Density-matrix conditions for catechol in the Hubbard model

The molecule is C₆H₆O₂, with the SMILES Oc1ccccc1O. Its eight heavy atoms, numbered in that order, have one π orbital each, and the eight bonds are 1–2–…–8 and 2–7. The Hamiltonian is H = −t Σ hᵢⱼ + Σ εᵢnᵢ + U Σ nᵢ↑nᵢ↓, where hᵢⱼ = Σσ (c†ᵢσ cⱼσ + h.c.) hops along a bond. Here t = 1 and U = 2, so energies are in units of t. The site energy εᵢ is −3 on oxygens 1 and 8, and 0 elsewhere.

We bound E₀, the lowest energy of this finite lattice model with 10 π electrons and any spin, by minimizing ⟨H⟩ under conditions that every two-electron density matrix obeys. The dual solutions are verified in interval arithmetic.

Bounds are rounded outwards (lower ones down, upper ones up). Gaps, gains and their percentages come from the printed numbers.

The Hückel levels are −3.467, −3.255, −1.820, −0.932, −0.758, 1.045, 1.113 and 2.073, so 10 free electrons close a shell below a gap of 1.803. The best determinant found gives E₀ ≤ −13.5867 and a Lanczos vector of spin 0 over 3136 determinants gives E₀ ≤ −13.9749, a correlation energy of 0.3882.

Averaged over spin rotations and the symmetry (1↔8, 2↔7, 3↔6, 4↔5), the one- and two-electron density matrices have 580 distinct entries, which fix ⟨H⟩ and are tied by ⟨Σnᵢ⟩ = 10 and ⟨c†c(Σnᵢ − 10)⟩ = 0. Condition D asks for ⟨A†A⟩ ≥ 0 for every combination A of products cc, which gives blocks of 36 singlet and 28 triplet pairs. Alone, it lets all 45 electron pairs take the ground state of two electrons with the one-body terms divided by 9. That energy is at least −0.7483 for a singlet and −0.7469 for a triplet, so E₀ ≥ 45×(−0.7483) = −33.6735. This puts 5.85 electrons in one orbital.

Q does the same for c†c†, and G for c†c less a constant, with 64 charge and 64 spin operators. T1 and T2 ask for ⟨A†A + AA†⟩ ≥ 0 with A made of ccc or of c†cc, in which three-electron terms cancel; T2 has 512 spin-½ and 224 spin-3/2 operators. Symmetry splits the blocks further.

conditions | largest block | seconds | E₀ ≥ | gap/correlation energy
DQ | 20 | 0.8 | −14.595 | 160%
DG | 32 | 1.6 | −14.0676 | 24%
DQG | 32 | 1.7 | −14.0357 | 16%
DQG + T1 | 84 | 5.7 | −13.9867 | 3.0%
DQG + T2 terms within a bond | 32 | 1.9 | −14.0357 | 16%
DQG + T2 terms on any two atoms | 88 | 3.0 | −14.0148 | 10%
DQG + T1 + T2 | 256 | 50 | −13.9789 | 1.0%

The optima found violate the missing conditions by these lowest eigenvalues, for A with a unit vector of coefficients over distinct products of spin orbitals.

optimum | Q (singlet, triplet) | G (charge, spin) | T1 (spin ½, 3/2) | T2 (spin ½, 3/2)
D | −4.0, −4.0 | −20, −23 | −4.0, −4.0 | −23, −23
DQ | imposed | −0.21, −0.21 | −0.079, −0.036 | −0.28, −0.22
DG | −0.035, −0.0042 | imposed | −0.034, −0.013 | −0.044, −0.021
DQG | imposed | imposed | −0.011, −0.012 | −0.021, −0.014
DQG + T1 | imposed | imposed | imposed | −0.0013, −0.00071

A most violated T2 operator at the DQG optimum has 1%, 37% and 62% of its weight on one, two and three atoms. Of the 0.0568 that T1 and T2 gain together, T1 alone brings 86% and T2 within bonds 0%. Taking one block out of DQG lowers its unrounded bound by 0.141 for G's spin block, 0.073 for G's charge block, 0.023 for Q's singlets, 0.014 for D's singlets and 0.001 for Q's triplets, and by under 0.001 for D's triplets. Some of the uncertified optimal moments compare with the symmetry-averaged trial state's as follows.

moment | DQ | DQG | all five | trial state
⟨n₁⟩ | 1.925 | 1.924 | 1.923 | 1.923
⟨n₂⟩ | 1.010 | 1.003 | 1.002 | 1.002
⟨n₃⟩ | 1.036 | 1.042 | 1.044 | 1.044
⟨n₄⟩ | 1.029 | 1.031 | 1.032 | 1.032
⟨n₁↑n₁↓⟩ | 0.925 | 0.925 | 0.923 | 0.924
⟨n₂↑n₂↓⟩ | 0.125 | 0.182 | 0.191 | 0.191
⟨n₃↑n₃↓⟩ | 0.134 | 0.193 | 0.204 | 0.205
⟨n₄↑n₄↓⟩ | 0.131 | 0.188 | 0.197 | 0.198
⟨h₁₂⟩ | 0.532 | 0.543 | 0.548 | 0.548
⟨h₂₃⟩ | 1.204 | 1.224 | 1.235 | 1.237
⟨h₂₇⟩ | 1.134 | 1.160 | 1.165 | 1.166
⟨h₃₄⟩ | 1.233 | 1.248 | 1.255 | 1.257
⟨h₄₅⟩ | 1.232 | 1.253 | 1.260 | 1.261
⟨S₁·S₂⟩ | −0.033 | −0.026 | −0.027 | −0.027
⟨S₂·S₃⟩ | −0.375 | −0.233 | −0.225 | −0.224
⟨S₂·S₇⟩ | −0.339 | −0.210 | −0.197 | −0.196
⟨S₃·S₄⟩ | −0.390 | −0.245 | −0.236 | −0.235
natural occupation 4 | 1.927 | 1.932 | 1.940 | 1.941
natural occupation 5 | 1.927 | 1.930 | 1.938 | 1.940
natural occupation 6 | 0.073 | 0.071 | 0.064 | 0.062
natural occupation 7 | 0.073 | 0.068 | 0.061 | 0.059

As the electron number N varies, the first three rungs give these lower bounds.

N | best determinant | trial spin | E₀ ≤ | DQ | DG | DQG | last gap/correlation energy
8 | −14.130 | 0 | −14.447 | −15.043 | −14.668 | −14.533 | 27%
9 | −14.000 | 1/2 | −14.341 | −14.953 | −14.537 | −14.437 | 28%
10 | −13.5867 | 0 | −13.9749 | −14.595 | −14.0676 | −14.0357 | 16%
11 | −11.530 | 1/2 | −11.835 | −12.341 | −12.172 | −11.955 | 39%
12 | −9.338 | 1 | −9.520 | −9.781 | −9.886 | −9.596 | 42%